A quantum dot of six unit cubes in two layers

Layer 1:
· A B
C D ·
E · ·

Layer 2:
· · ·
· · ·
F · ·

Layers are stacked along z, with x to the right and y up the page. Bound the lowest eigenvalue λ of the continuum −∇² in the union of A to F, with ψ = 0 on its surface. Then bound the probabilities of some well-occupied cubes.

Bounds, including those on probabilities, are rounded outwards (lower ones down, upper ones up). Gaps and the probabilities' ranges come from the printed bounds.

Enlarging the dot lowers λ, so the enclosing 3×3×2 box gives λ ≥ π²(1/9 + 1/9 + 1/4) ≥ 4.660. The ball of the same volume 6, with a radius just under 1.1273, lies lower too (Faber–Krahn), so λ ≥ π²/1.1273² ≥ 7.766. Along a wall-to-wall chord of length ℓ, the kinetic energy is at least π²/ℓ² per unit probability. Summed over the axis-parallel chords through a point, 1/ℓ² is 1/4 + 1/4 + 1 = 3/2 in A, C, D and E; 1/4 + 1 + 1 = 9/4 in B and F. So λ ≥ 3π²/2 ≥ 14.80.

A plane section, which costs at least its own lowest level (certified separately), can replace two of the chords. Each cube then pays for its section and for the chord normal to it.

normal | sections and their lower bounds | a cheapest cube | λ ≥
x | CEF 9.58; AD 12.33; B 19.73 | C: 9.58 + π²/4 | 12.04
y | AB, CD, EF 12.33 | A: 12.33 + π²/4 | 14.79
z | ABCDE 8.12; F 19.73 | E: 8.12 + π²/4 | 10.58

The inscribed 2×1×1 box AB gives λ ≤ 9π²/4 ≤ 22.21. A better trial state mixes the normalized ground states of four boxes, each extended by zero: u₁ on AB (2×1×1, level 22.21), u₂ on AD (1×2×1, level 22.21), u₃ on CD (2×1×1, level 22.21) and u₄ on CE (1×2×1, level 22.21). Where they overlap, (∫uᵢuⱼ, ∫∇uᵢ·∇uⱼ) is (0.360, 5.34) for u₁u₂, u₂u₃ and u₃u₄. These are rounded to the safe side, and ψ = 3u₁ + 5u₂ + 5u₃ + 3u₄ has ∫ψ² ≥ 107.6 and ∫|∇ψ|² ≤ 2097.68, so λ ≤ 19.50.

Hersch's method gives each shared face its own number p, and adds p∫ψ² over that face to the energy on one side and −p∫ψ² on the other, which changes nothing in total. Each cube then separates into intervals with these Robin coefficients at their ends (∞ at walls), and λ is at least the lowest cube's level. The table gives each interval's two coefficients and its ground state, with rounded constants and coordinates measured within the cube, and adds up the exact levels, each rounded down.

cube | x ends: ground state | y | z | level ≥
A | (∞, 2): sin(2.29x) | (−0.7, ∞): sin(0.921(1−y)) | (∞, ∞): sin(πz) | 5.23 + 0.84 + 9.86 = 15.93
B | (−2, ∞): sinh(1.92(1−x)) | (∞, ∞): sin(πy) | (∞, ∞): sin(πz) | −3.67 + 9.86 + 9.86 = 16.05
C | (∞, 0): sin(πx/2) | (0.7, ∞): sin(1.92(1−y)) | (∞, ∞): sin(πz) | 2.46 + 3.68 + 9.86 = 16.00
D | (0, ∞): cos(πx/2) | (∞, 0.7): sin(1.92y) | (∞, ∞): sin(πz) | 2.46 + 3.68 + 9.86 = 16.00
E | (∞, ∞): sin(πx) | (∞, −0.7): sin(0.921y) | (∞, 2): sin(2.29z) | 9.86 + 0.84 + 5.23 = 15.93
F | (∞, ∞): sin(πx) | (∞, ∞): sin(πy) | (−2, ∞): sinh(1.92(1−z)) | 9.86 + 9.86 − 3.67 = 16.05

Hence λ ≥ 15.93, set by A and E, which beats the planes' 14.79. Subdividing tightens this. Each row below uses the optimal p on its grid for the lower bound, and Rayleigh–Ritz with piecewise triquadratic functions for the upper one. Graded parts grow as 1:3:5 from both ends.

parts per side | numbers p | functions | lower | upper | gap/upper | time
1 | 5 | 11 | 16.00 | 18.24 | 12% | 10 ms
2 equal | 92 | 207 | 16.84 | 18.03 | 6.6% | 30 ms
4 equal | 944 | 2303 | 17.36 | 17.88 | 2.9% | 0.2 s
4 graded | 944 | 2303 | 17.46 | 17.85 | 2.2% | 0.2 s
6 graded | 3420 | 8591 | 17.63 | 17.83 | 1.1% | 1.2 s

Add a potential ±v where the ground state has probability P. As a trial state it gives λ(±v) ≤ λ ± vP, so with λ ≤ 17.83, Hersch's lower bounds on λ(+v) and λ(−v) confine P.

place | v | λ(+v) ≥ | λ(−v) ≥ | proved range of P | best trial state
C | 5 | 18.36 | 15.09 | 10.6% to 54.8% | 31.6%
D | 5 | 18.31 | 15.13 | 9.6% to 54.0% | 30.3%
E | 5 | 17.85 | 15.37 | 0.4% to 49.2% | 17.4%